Casimir bounds for V₇ as a 7-site fragment of the face-centred cubic lattice

Sites 1, 2, 5, 6, 7 are V⁴⁺ (s = 1/2); sites 3, 4 are V³⁺ (s = 1). H = Σ J Sᵢ·Sⱼ over 12 bonds (model values, cm⁻¹):
J = 40 on 1–2, 1–3, 2–3, 2–4, 2–6, 3–5, 3–6, 4–5, 4–6, 4–7, 6–7
J = 30 on 3–4
Bound E₀, the lowest of its 288 energies, by splitting H into solvable pieces.

Bounds are rounded outwards (lower ones down, upper ones up). Gaps, the slack and its shares come from the printed numbers.

If H is a sum of pieces, E₀ is at least the sum of their lowest eigenvalues. S(A) sums the spins on the sites A, so S(A)² = Σ s(s+1) + 2Σ Sᵢ·Sⱼ. Two such spins of sizes a and b, coupled to c (written a ⊗ b → c), have S(A)·S(B) = [c(c+1) − a(a+1) − b(b+1)]/2. Images are under (1 7)(2 6)(3 4).

Minimizing each bond, E₀ ≥ −3×40×(1/2)×(1/2 + 1) − 8×40×(1/2)×(1 + 1) − 30×1×(1 + 1) = −470. That would need S₃·S(1,2,4,5,6) = −4×1 − 2 = −6, below its minimum −4.

A star is a site with some of its neighbours. A linear program shares the couplings among stars:
  15 S₃·S(1,2,4,5,6) ≥ −15×1×(3 + 1) = −60; likewise S₄·S(2,3,5,6,7)
  20 S₂·S(1,3,4,6) ≥ −20×(1/2)×(3 + 1) = −40; likewise S₆·S(2,3,4,7)
  5 S₃·S(1,2,5,6) ≥ −5×1×(2 + 1) = −15; likewise S₄·S(2,5,6,7)
  20 S₁·S(2,3) ≥ −20×(1/2)×(3/2 + 1) = −25; likewise S₇·S(4,6)
  20 S₅·S(3,4) ≥ −20×(1/2)×(2 + 1) = −30
Pairs in several pieces get their full J: 2×20 = 40 on 1–2, 2–6; 20 + 15 + 5 = 40 on 1–3, 2–3, 2–4, 3–5; 2×15 = 30 on 3–4 (and pairs equivalent by symmetry). So E₀ ≥ −2×60 − 2×40 − 2×15 − 2×25 − 30 = −310. No weights do better: ⟨Sᵢ·Sⱼ⟩ = −0.375 on 1–2, 6–7; −0.875 on 1–3, 2–4, 3–6, 4–7; −0.5 on 2–3, 4–6; −0.25 on 2–6; −1 on 3–4; −0.75 on 3–5, 4–5 obeys all such inequalities at this energy. But it makes S(2,3,4,6)² = 5.5 + 2×(−2×0.5 − 2×0.875 − 0.25 − 1) = −2.5, below its minimum 0.

Adding triangles and tetrahedra:
  5 S₂·S(1,4,6) ≥ −5×(1/2)×(2 + 1) = −7.5; likewise S₆·S(2,3,7)
  15 S(2,3,4,6)² ≥ 0
  5 S₃·S(1,5,6) ≥ −5×1×(3/2 + 1) = −12.5; likewise S₄·S(2,5,7)
  25 S₁·S(2,3) ≥ −25×(1/2)×(3/2 + 1) = −31.25; likewise S₇·S(4,6)
  5 S(1,2,3)² ≥ 0; likewise S(4,6,7)²
  35 S₅·S(3,4) ≥ −35×(1/2)×(2 + 1) = −52.5
Pairs in several pieces get their full J: 25 + 10 + 5 = 40 on 1–2, 1–3; 30 + 10 = 40 on 2–3; 30 + 2×5 = 40 on 2–4, 2–6; 35 + 5 = 40 on 3–5 (and pairs equivalent by symmetry). Subtract the squares' s(s+1) terms, 50×0.75 + 40×2 = 117.5. So E₀ ≥ −2×7.5 − 2×12.5 − 2×31.25 − 52.5 − 117.5 = −272.5. Bicliques such as S(2,3)·S(1,4,6) gain nothing.

S(A)², S(B)² and S(A)·S(B) commute, so mixed pieces are solvable too, bonded or not:
  12 S(1…7)² ≥ 12×(1/2)×(3/2) = 9
  −12 S₁·S(4,5,6,7) + 2.1 S(4,5,6,7)² is least at 1/2 ⊗ 1/2 → 1: −12×0.25 + 2.1×0.75 = −1.425 [2 images]
  4.2 S₂·S(1,3,4,6) + 1.5 S(1,3,4,6)² is least at 1/2 ⊗ 1 → 1/2: 4.2×(−1) + 1.5×2 = −1.2 [2 images]
  0.8 S(2,5)·S(1,3,6) + 0.8 S(1,3,6)² is least at 1 ⊗ 1 → 0: 0.8×(−2) + 0.8×2 = 0 [2 images]
  −15 S₁·S(4,5,6) + 1.9 S(4,5,6)² is least at 1/2 ⊗ 1 → 3/2: −15×0.5 + 1.9×2 = −3.7 [2 images]
  3.6 S(1,3,5,6)² ≥ 3.6×(1/2)×(3/2) = 2.7; likewise S(2,4,5,7)²
  −8.8 S₂·S(5,7) + 2.2 S(5,7)² is least at 1/2 ⊗ 1 → 3/2: −8.8×0.5 + 2.2×2 = 0 [2 images]
  −13.6 S₅·S(1,2) + 3.4 S(1,2)² is least at 1/2 ⊗ 1 → 3/2: −13.6×0.5 + 3.4×2 = 0 [2 images]
  −17.6 S₅·S(2,6) + 3 S(2,6)² is least at 1/2 ⊗ 1 → 3/2: −17.6×0.5 + 3×2 = −2.8
Pairs in several pieces get their full J: 24 + 6.8 + 2×4.2 + 0.8 = 40 on 1–2; 24 + 7.2 + 4.2 + 3 + 1.6 = 40 on 1–3, 2–4; 24 + 3 − 12 − 15 = 0 on 1–4; 24 + 7.2 + 4.4 + 4.2 + 0.8 − 12 − 13.6 − 15 = 0 on 1–5; 24 + 7.2 + 3 + 1.6 − 8.8 − 12 − 15 = 0 on 1–6; 24 − 2×12 = 0 on 1–7; 24 + 2×4.2 + 3.8 + 3 + 0.8 = 40 on 2–3; 24 + 7.2 + 4.2 + 3.8 + 0.8 − 8.8 − 13.6 − 17.6 = 0 on 2–5; 24 + 6 + 2×4.2 + 2×0.8 = 40 on 2–6; 24 + 2×3 = 30 on 3–4; 24 + 7.2 + 4.2 + 3.8 + 0.8 = 40 on 3–5 (and pairs equivalent by symmetry). Subtract the squares' s(s+1) terms, 139.4×0.75 + 46.8×2 = 198.15. So E₀ ≥ 9 − 2×1.425 − 2×1.2 − 2×3.7 + 2×2.7 − 2.8 − 198.15 = −199.2.

Any state's mean energy bounds E₀ from above. A collinear state with 3, 4 down frustrates 1–2, 2–6, 3–4, 6–7 and gives −8×20 + 3×10 + 30 = −100. In a coupled state Sᵢ acts as gᵢS(A) (projection theorem), with g = 1 at first. Joining A to B adds the energy K times the product S(A)·S(B), where K = Σ J gᵢgⱼ over the bonds between them:
  Align S(2,7) to 1: g = 1/2.
  Align S(5,6) to 1: g = 1/2.
  S₁ with S₃, 1/2 ⊗ 1 → 1/2: product (0.75 − 0.75 − 2)/2 = −1, K = 40, energy −40; g scales by (0.75 − 1)/0.75 = −1/3 and 4/3.
  S(1,3) with S(5,6), 1/2 ⊗ 1 → 1/2: product (0.75 − 0.75 − 2)/2 = −1, K = 2×40×(1/2)×(4/3) = 160/3, energy −160/3; g scales by (0.75 − 1)/0.75 = −1/3 and 4/3.
  S(1,3,5,6) with S(2,7), 1/2 ⊗ 1 → 3/2: product (3.75 − 0.75 − 2)/2 = 0.5, K = 40×(1/9)×(1/2) + 40×(−4/9)×(1/2) + 2×40×(1/2)×(2/3) = 20, energy 10; g scales by (0.75 + 0.5)/3.75 = 1/3 and 2/3.
  S(1,2,3,5,6,7) with S₄, 3/2 ⊗ 1 → 1/2: product (0.75 − 3.75 − 2)/2 = −2.5, K = 2×40×(1/3) + 30×(−4/27) + 2×40×(2/9) = 40, energy −100.
So E₀ ≤ −40 − 160/3 + 10 − 100 = −550/3, with S = 1/2.

method | certified E₀ | relative gap to −191.19
12 bonds | ≥ −470.00 | 146%
+ 77 stars | ≥ −310.00 | 62%
+ 8 triangles and tetrahedra | ≥ −272.50 | 43%
+ 12 bicliques | ≥ −272.50 | 43%
16 pieces as above | ≥ −199.20 | 4.2%
best mixed pieces found (<0.1 s) | ≥ −198.13 | 3.6%
SDP, ⟨O†O⟩ ≥ 0 for O linear in the spins (12 moments, <0.1 s) | ≥ −283.38 | 48%
SDP, O quadratic (85 moments, <0.1 s) | ≥ −199.59 | 4.4%
collinear | ≤ −100.00 | 48%
coupled | ≤ −183.33 | 4.1%
diagonalization (blocks ≤ 24, <0.1 s) | −191.20 to −191.19 | 0

Uncertified ⟨Sᵢ·Sⱼ⟩, averaged over images, in the ground state (coupled state in brackets): −0.046 (0.097) on 1–2, −0.901 (−0.917) on 1–3, −0.060 (−0.333) on 2–3, −0.874 (−0.750) on 2–4, 0.076 (0.167) on 2–6, −0.152 (0.370) on 3–4, −0.490 (−0.611) on 3–5. The last split's slack, −191.19 + 199.2 = 8.01, divides among its pieces by how far their means in that state (from unrounded correlations) exceed their minima:
piece | mean | minimum | share with images
−15 S₁·S(4,5,6) + 1.9 S(4,5,6)² | −2.23 | −3.7 | 37%
4.2 S₂·S(1,3,4,6) + 1.5 S(1,3,4,6)² | −0.40 | −1.2 | 20%
−12 S₁·S(4,5,6,7) + 2.1 S(4,5,6,7)² | −0.87 | −1.425 | 14%
3.6 S(1,3,5,6)² | 3.07 | 2.7 | 9%
−17.6 S₅·S(2,6) + 3 S(2,6)² | −2.16 | −2.8 | 8%
−13.6 S₅·S(1,2) + 3.4 S(1,2)² | 0.22 | 0 | 5%
0.8 S(2,5)·S(1,3,6) + 0.8 S(1,3,6)² | 0.18 | 0 | 4%
−8.8 S₂·S(5,7) + 2.2 S(5,7)² | 0.080 | 0 | 2%
12 S(1…7)² | 9 | 9 | 0%
Rounding makes the shares total 99%.

Diagonalization finds S = 1/2 for the ground state. It puts other total spins, led by 3/2, above −139.12, so at least 52.07 cm⁻¹ higher.